The anatomy of a DQG certificate for H₂BNCH₂, (10e, 10o)

The model geometry is C2v, with these bond lengths in Å: C–N 1.25; B–N 1.36; C–H1, C–H2 1.10; B–H3, B–H4 1.20. Angles: C–N–B 180°, H1–C–N 122°, H3–B–N 119°. Dihedral: H1–C–B–H3 −90°. H is the Coulomb Hamiltonian of 10 electrons in the 10 natural orbitals of a ¹A₁ CASSCF/def2-SVP solution, with 6 inner orbitals (5 a₁, 1 b₂) kept full. This finite model is defined by its integrals in double precision, and its lower bounds say nothing about the continuum.

Orbitals (C2v labels; main atomic weights):
1 (a₁): σ(B–N); N 2p 37%, N 2s 29%, B 2p 27%
2 (a₁): σ(C–H); H1/H2 1s 43%, C 2s 32%
3 (b₁): σ(C–H); C 2p 55%, H1/H2 1s 38%
4 (b₁): π(B–N); N 2p 71%, B 2p 20%
5 (b₂): π(C–N); N 2p 54%, C 2p 44%
6 (b₂): π*(C–N); C 2p 54%, N 2p 43%
7 (b₁): π*(B–N); B 2p 51%, N 2p 21%, non-valence 18%
8 (a₁): σ*(C–H); H1/H2 1s 54%, C 2s 31%
9 (b₁): σ*(C–H); H1/H2 1s 50%, C 2p 34%
10 (a₁): σ*(B–N); B 2p 36%, B 2s 27%, N 2s 18%

The determinant Φ with occupations |2222200000⟩ lies at −119.2271 hartree. E is H's lowest singlet eigenvalue, in millihartree (mEh) from there, and −E will be called the correlation energy. Which spin and symmetry blocks of the D, Q and G conditions carry the lower bound, and which squares hold its slack?

Energy bounds are rounded outwards (lower ones down, upper ones up). The gaps and percentages that follow come from the printed numbers, except the channels' shares in Φ and Ψ, which are rounded to add up to 100%.

⟨H⟩ is linear in the one- and two-electron density matrices (the moments), so its minimum under conditions that every state obeys is a lower bound, here certified in interval arithmetic. The minimizing moments are called the optimum. With annihilators a, occupations n = a†a and their total N, ⟨B†B⟩ ≥ 0 for any linear combination B of monomials aa (D), a†a† (Q) or a†a (G). The moments are spin-invariant, and obey the sum rules ⟨X(N − 10)⟩ = ⟨XS_z⟩ = 0 for X = 1 or a†a. So the 10 electrons form 15 singlet and 30 triplet pairs, as do the 10 holes. The singlet operators are P(p,q) = (a_p↑a_q↓ + a_q↑a_p↓)/√2, P(p,p) = a_p↑a_p↓ and C(p,q) = (a†_p↑a_q↑ + a†_p↓a_q↓)/√2, and the triplets are represented by R(p,q) = a_p↑a_q↑ and M(p,q) = a†_p↑a_q↓. Each condition thus splits into a singlet and a triplet channel, which are matrices with a row for each operator.

Full CI (5,068 ¹A₁ functions) gives a state Ψ with the leading weights |2222200000⟩ 0.921, |2222020000⟩ 0.029, |2220202000⟩ 0.0073, |2112200110⟩ 0.0063, |1221201001⟩ 0.0061, |2221111000⟩ 0.0045 and occupations 1.984, 1.981, 1.979, 1.967, 1.927, 0.075, 0.032, 0.022, 0.019, 0.016. Ψ proves E ≤ −127.30 and is numerically exact, so a lower bound's gap to that is its own slack. DQG gives E ≥ −143.71 in 1.4 s, a gap of 16.41 mEh, or 13% of the correlation energy.

The multipliers found write H − L = Σ w B†B, with L the bound and w ≥ 0 in mEh, up to the sum rules and the spin average. So in Φ the squares add up to −L = 143.71 mEh. These are the largest, with the leading terms of each normalized B (all such details are uncertified).
block | terms of B that annihilate Φ | its other terms | w | ⟨B†B⟩ in Φ | product
G singlet A₁ | 0.37 C(5,6) + 0.32 C(8,8) − 0.30 C(10,10) + … | −0.33 C(1,1) + 0.31 C(2,2) + 0.27 C(3,3) − 0.21 C(4,4) + 0.11 C(6,5) + … | 1983 | 0.019 | 37.7
G singlet A₁ | 0.75 C(1,10) − 0.37 C(4,7) + 0.28 C(2,8) + … | 0.14 C(1,1) − 0.11 C(7,4) − 0.09 C(2,2) − 0.08 C(3,3) + 0.08 C(4,4) + … | 1221 | 0.024 | 29.3
G singlet A₁ | 0.63 C(2,8) − 0.58 C(3,9) − 0.33 C(1,10) + … | 0.11 C(2,2) − 0.11 C(1,1) + 0.10 C(3,3) − 0.08 C(9,3) + 0.08 C(8,2) + … | 966 | 0.017 | 16.4
G triplet A₁ | 0.65 M(1,10) − 0.48 M(4,7) + 0.24 M(1,1) + … | 0.07 M(7,4) − 0.06 M(6,5) − 0.06 M(10,1) − 0.02 M(9,4) + … | 721 | 0.012 | 8.65
That is 64% of the sum.

In Ψ they add up to the gap, and the bound would be exact if every B annihilated Ψ. These are the largest there.
block | terms of B that annihilate Φ | its other terms | w | ⟨B†B⟩ in Ψ | product
G singlet A₁ | 0.37 C(5,6) + 0.32 C(8,8) − 0.30 C(10,10) + … | −0.33 C(1,1) + 0.31 C(2,2) + 0.27 C(3,3) − 0.21 C(4,4) + 0.11 C(6,5) + … | 1983 | 0.00068 | 1.35
G singlet A₁ | 0.87 C(5,6) − 0.19 C(3,4) − 0.15 C(7,9) + … | −0.17 C(3,3) + 0.13 C(6,5) + 0.10 C(4,4) + 0.09 C(1,1) − 0.07 C(2,2) + … | 240 | 0.0042 | 1.01
G singlet B₂ | 0.58 C(2,5) + 0.53 C(6,8) − 0.35 C(5,2) + … | none above 0.01 | 141 | 0.0058 | 0.818
G singlet A₁ | 0.75 C(1,10) − 0.37 C(4,7) + 0.28 C(2,8) + … | 0.14 C(1,1) − 0.11 C(7,4) − 0.09 C(2,2) − 0.08 C(3,3) + 0.08 C(4,4) + … | 1221 | 0.00061 | 0.745
That is 24% of the sum.

Each channel's share of those two sums, over all its squares before rounding, and the bound without it:
channel | rows | in Φ | in Ψ | E ≥ without it | factor on the gap
D singlet | 55 | 6% | 5% | −147.7 | ×1.24
D triplet | 45 | < 1% | 6% | −145.06 | ×1.08
Q singlet | 55 | 8% | 7% | −150.7 | ×1.43
Q triplet | 45 | < 1% | 2% | −144.76 | ×1.06
G singlet | 100 | 68% | 63% | −1634 | ×91.8
G triplet | 100 | 18% | 17% | −159.8 | ×1.98

Without the G singlet, the optimum violates G, for example on orbitals 5 [π(C–N)], 6 [π*(C–N)], 8 [σ*(C–H)] and 10 [σ*(B–N)]. Take B₁ = n₈↓, B₂ = n₁₀↓ and B₃ = a†₅↑a₆↑.
rounded mean of | Ψ | optimum
B₁†B₁ = n₈↓ | 0.011 | 0.489
B₂†B₂ = n₁₀↓ | 0.008 | 0.489
B₃†B₃ = (1−n₅↑)n₆↑ = n₆↑ − n₅↑n₆↑ | 0.035 | 0.337
B₁†B₂ = n₈↓n₁₀↓ | 0.000 | 0.532
B₁†B₃ = n₈↓a†₅↑a₆↑ | 0.000 | −0.239
B₂†B₃ = n₁₀↓a†₅↑a₆↑ | 0.000 | 0.242
For B = B₁ − B₂ + B₃, the last column gives ⟨B†B⟩ = 0.489 + 0.489 + 0.337 − 2×0.532 − 2×0.239 − 2×0.242 = −0.711, against 0.054 in Ψ.

Without the G triplet, the optimum violates G, for example on orbitals 2 [σ(C–H)], 5 [π(C–N)], 6 [π*(C–N)] and 8 [σ*(C–H)]. Take B₁ = a†₆↑a₅↓, B₂ = a†₅↑a₆↓ and B₃ = a†₂↑a₈↓.
rounded mean of | Ψ | optimum
B₁†B₁ = n₅↓(1−n₆↑) = n₅↓ − n₅↓n₆↑ | 0.958 | 0.954
B₂†B₂ = (1−n₅↑)n₆↓ = n₆↓ − n₅↑n₆↓ | 0.032 | 0.034
B₃†B₃ = (1−n₂↑)n₈↓ = n₈↓ − n₂↑n₈↓ | 0.005 | 0.011
B₁†B₂ = a†₅↓a₆↑a†₅↑a₆↓ = −a†₅↑a†₅↓a₆↓a₆↑ | 0.172 | 0.179
B₁†B₃ = a†₅↓a₆↑a†₂↑a₈↓ = −a†₂↑a†₅↓a₈↓a₆↑ | −0.020 | −0.069
B₂†B₃ = a†₆↓a₅↑a†₂↑a₈↓ = −a†₂↑a†₆↓a₈↓a₅↑ | −0.005 | −0.001
For B = B₁ − 4B₂ + 3B₃, the last column gives ⟨B†B⟩ = 0.954 + 16×0.034 + 9×0.011 − 8×0.179 − 6×0.069 + 24×0.001 = −0.225, against 0.139 in Ψ.

Without the Q singlet, the optimum violates Q, for example on orbitals 1 [σ(B–N)], 5 [π(C–N)] and 6 [π*(C–N)]. Take B₁ = a†₆↑a†₆↓, B₂ = a†₅↑a†₅↓ and B₃ = a†₁↑a†₁↓.
rounded mean of | Ψ | optimum
B₁†B₁ = (1−n₆↑)(1−n₆↓) = 1 − n₆↑ − n₆↓ + n₆↑n₆↓ | 0.957 | 0.950
B₂†B₂ = (1−n₅↑)(1−n₅↓) = 1 − n₅↑ − n₅↓ + n₅↑n₅↓ | 0.031 | 0.028
B₃†B₃ = (1−n₁↑)(1−n₁↓) = 1 − n₁↑ − n₁↓ + n₁↑n₁↓ | 0.003 | 0.004
B₁†B₂ = a₆↓a₆↑a†₅↑a†₅↓ = a†₅↑a†₅↓a₆↓a₆↑ | −0.172 | −0.178
B₁†B₃ = a₆↓a₆↑a†₁↑a†₁↓ = a†₁↑a†₁↓a₆↓a₆↑ | −0.019 | −0.073
B₂†B₃ = a₅↓a₅↑a†₁↑a†₁↓ = a†₁↑a†₁↓a₅↓a₅↑ | 0.004 | −0.005
For B = B₁ + 3B₂ + 3B₃, the last column gives ⟨B†B⟩ = 0.950 + 9×0.028 + 9×0.004 − 6×0.178 − 6×0.073 − 18×0.005 = −0.358, against 0.189 in Ψ.

Without the D singlet, the optimum violates D, for example on orbitals 5 [π(C–N)], 6 [π*(C–N)] and 10 [σ*(B–N)]. Take B₁ = a₅↓a₅↑, B₂ = a₆↓a₆↑ and B₃ = a₁₀↓a₁₀↑.
rounded mean of | Ψ | optimum
B₁†B₁ = n₅↑n₅↓ | 0.958 | 0.954
B₂†B₂ = n₆↑n₆↓ | 0.032 | 0.033
B₃†B₃ = n₁₀↑n₁₀↓ | 0.003 | 0.003
B₁†B₂ = a†₅↑a†₅↓a₆↓a₆↑ | −0.172 | −0.174
B₁†B₃ = a†₅↑a†₅↓a₁₀↓a₁₀↑ | −0.004 | −0.032
B₂†B₃ = a†₆↑a†₆↓a₁₀↓a₁₀↑ | 0.002 | −0.009
For B = B₁ + 4B₂ + 4B₃, the last column gives ⟨B†B⟩ = 0.954 + 16×0.033 + 16×0.003 − 8×0.174 − 8×0.032 − 32×0.009 = −0.406, against 0.174 in Ψ.

Without the D triplet, the optimum violates D, for example on orbitals 1 [σ(B–N)] and 10 [σ*(B–N)]. For B = a₁₀↑a₁↑, B†B = n₁↑n₁₀↑ has the mean 0.0009 in Ψ, but −0.0008 in that optimum.

Dropping a single symmetry block of G gives these lower bounds, and factors on the gap.
symmetry | rows | singlet | triplet
A₁ | 36 | −1633 (×91.8) | −159.4 (×1.96)
A₂ | 16 | −144.69 (×1.06) | −143.71 (×1.00)
B₁ | 32 | −156.0 (×1.75) | −145.21 (×1.09)
B₂ | 16 | −148.4 (×1.29) | −143.71 (×1.00)